An electron in a nanocrystal of cubic symmetry with 14 facets

In nm, the crystal is cut out by x ≤ 5 and x + y + z ≤ 11, with their images under every permutation and sign change of x, y and z. Bound the lowest eigenvalue λ of the continuum −∇² with hard walls, and the confinement energy 38.1λ/m meV for an effective mass of m = 0.13 electron masses.

Bounds are rounded outwards (lower ones down, upper ones up). Gaps, percentages and energies in meV come from the printed bounds.

facet | copies | corners | area | distance from (0, 0, 0) | copies×area/distance
x = 5 | 6 | (5, −5, −1), (5, −1, −5), (5, 1, −5), (5, 5, −1), (5, 5, 1), (5, 1, 5), (5, −1, 5), (5, −5, 1) | 68 | 5 | 408/5
x + y + z = 11 | 8 | (5, 5, 1), (1, 5, 5), (5, 1, 5) | 8√3 | 11√3/3 | 192/11

The volume is 680 + 704/3 = 2744/3, and a ball of that volume has a lower level (Faber–Krahn), so λ ≥ 0.2721. A trial state that is constant on scaled copies of the surface gives λ ≤ π²Σ(area/distance)/(3×volume) ≈ π²×99.055/(3×914.67), at most 0.3563.

The section at height z or −z has the area S = 100 for 0 ≤ z ≤ 1 and 98 + 4z − 2z² for 1 ≤ z ≤ 5. By Faber–Krahn in the plane it costs at least V = (2.4048255…)²π/S, so the lowest level of −f″ + Vf is a lower bound. With each slab's least V, integrate −f″ + Vf = 0.283f downwards from f(5) = 0:

down to z | largest S | V ≥ | −f′/f
4.75 | 71.88 | 0.252 | 4.00
4.5 | 75.50 | 0.240 | 1.99
4.25 | 78.88 | 0.230 | 1.32
4 | 82.00 | 0.221 | 0.981
3.75 | 84.88 | 0.214 | 0.774
3.5 | 87.50 | 0.207 | 0.632
3.25 | 89.88 | 0.202 | 0.528
3 | 92.00 | 0.197 | 0.448
2.75 | 93.88 | 0.193 | 0.382
2.5 | 95.50 | 0.190 | 0.328
2.25 | 96.88 | 0.187 | 0.280
2 | 98.00 | 0.185 | 0.239
1.75 | 98.88 | 0.183 | 0.202
1.5 | 99.50 | 0.182 | 0.168
1.25 | 99.88 | 0.181 | 0.137
1 | 100.0 | 0.181 | 0.108
0.75 | 100.0 | 0.181 | 0.080
0.5 | 100.0 | 0.181 | 0.053
0.25 | 100.0 | 0.181 | 0.027
0 | 100.0 | 0.181 | 0.0018

With no node and f still growing at the middle, λ ≥ 0.283. Among states even under x → −x, y → −y and z → −z, Liu's Crouzeix–Raviart bound (11795 faces) puts the first two levels above 0.285 and 0.921. Given the second, Lehmann–Goerisch turns each Ritz upper bound into a lower one, here with polynomials on 79 tetrahedra:

degree | functions | lower | upper | gap/upper | time
2 | 100 | 0.2981 | 0.3012 | 1.0% | 20 ms
3 | 340 | 0.29901 | 0.29916 | 0.050% | 40 ms
4 | 812 | 0.299060 | 0.299082 | 0.0074% | 0.1 s
6 | 2768 | 0.2990676 | 0.2990699 | 0.00077% | 0.9 s

With 0.2990676 ≤ λ ≤ 0.2990699, the energy is 87.6498 to 87.6505 meV, of which Faber–Krahn proves 91% and the slices 95%. The lowest level that is odd under x → −x lies in [0.601003, 0.601101], by the same method, so it is 88.489 to 88.520 meV higher.